Temple's inequality for a well between two plateaus

A particle on the line has H = −d²/dx² + V with V = 9 tanh⁴x − (1/4) tanh³x + 4 tanh²x (ħ²/2m = 1). E₀ is its lowest energy. Enclose E₀ from the mean and variance of H in simple states, with a proved bound on the next level.

Bounds are rounded outwards (lower ones down, upper ones up), and ρ is rounded down. Gaps and percentages come from the rounded numbers as printed.

Put t = tanh x ∈ (−1, 1), so that t′ = 1 − t² and V = 9t⁴ − t³/4 + 4t², which tends to 53/4 on the left and 51/4 on the right.

Let E₁ be the bottom of the rest of the spectrum. The Rosen–Morse potential V₀ = 12t² has levels eₙ = 12 − (3 − n)² while 3 − n > 0, and a continuum from 12. Since
  V − V₀ + 93/50 = 9t⁴ − t³/4 − 8t² + 93/50 = 9(t² − t/72 − 9/20)² + (27/320)(t − 2/3)² + t²/72 ≥ 0
min–max gives E₁ ≥ 8 − 93/50 = 307/50.

If E₁ ≥ ρ, then (H − E₀)(H − ρ) ≥ 0, so a state of mean energy η < ρ and variance σ² gives Temple's bounds η − σ²/(ρ − η) ≤ E₀ ≤ η. Take ρ = 49/8.

For ψ = φ = (sech x)^(5/2), (H − 5/2)ψ = (9t⁴ − t³/4 − 19t²/4)φ. Averaging over the normalized φ², (n + 5)⟨tⁿ⁺¹⟩ = n⟨tⁿ⁻¹⟩, so ⟨t²⟩ = 1/6, ⟨t³⟩ = 0, ⟨t⁴⟩ = 1/16, ⟨t⁵⟩ = 0, ⟨t⁶⟩ = 1/32, ⟨t⁷⟩ = 0 and ⟨t⁸⟩ = 7/384. Then
  (ψ, (H − 5/2)ψ) = ⟨9t⁴ − t³/4 − 19t²/4⟩ = 9/16 − 19/24 = −11/48
  ‖(H − 5/2)ψ‖² = ⟨81t⁸ − 9t⁷/2 − 1367t⁶/16 + 19t⁵/8 + 361t⁴/16⟩ = 189/128 − 1367/512 + 361/256 = 111/512
so η = 5/2 − 11/48 = 109/48 and σ² = 111/512 − (11/48)² = 757/4608. Thus E₀ ≥ 109/48 − (757/4608)/(49/8 − 109/48) = 13191/5920 > 2.228.

So 2.228 ≤ E₀ ≤ 2.271, a gap of 1.9% of the zero-point energy. Numerically (uncertified) E₀ ≈ 2.2580. On the same scale the lower bound misses it by 1.3%, and the upper by 0.58%. With the numerical E₁ ≈ 6.691 for ρ, this state would give about 2.2337 (uncertified).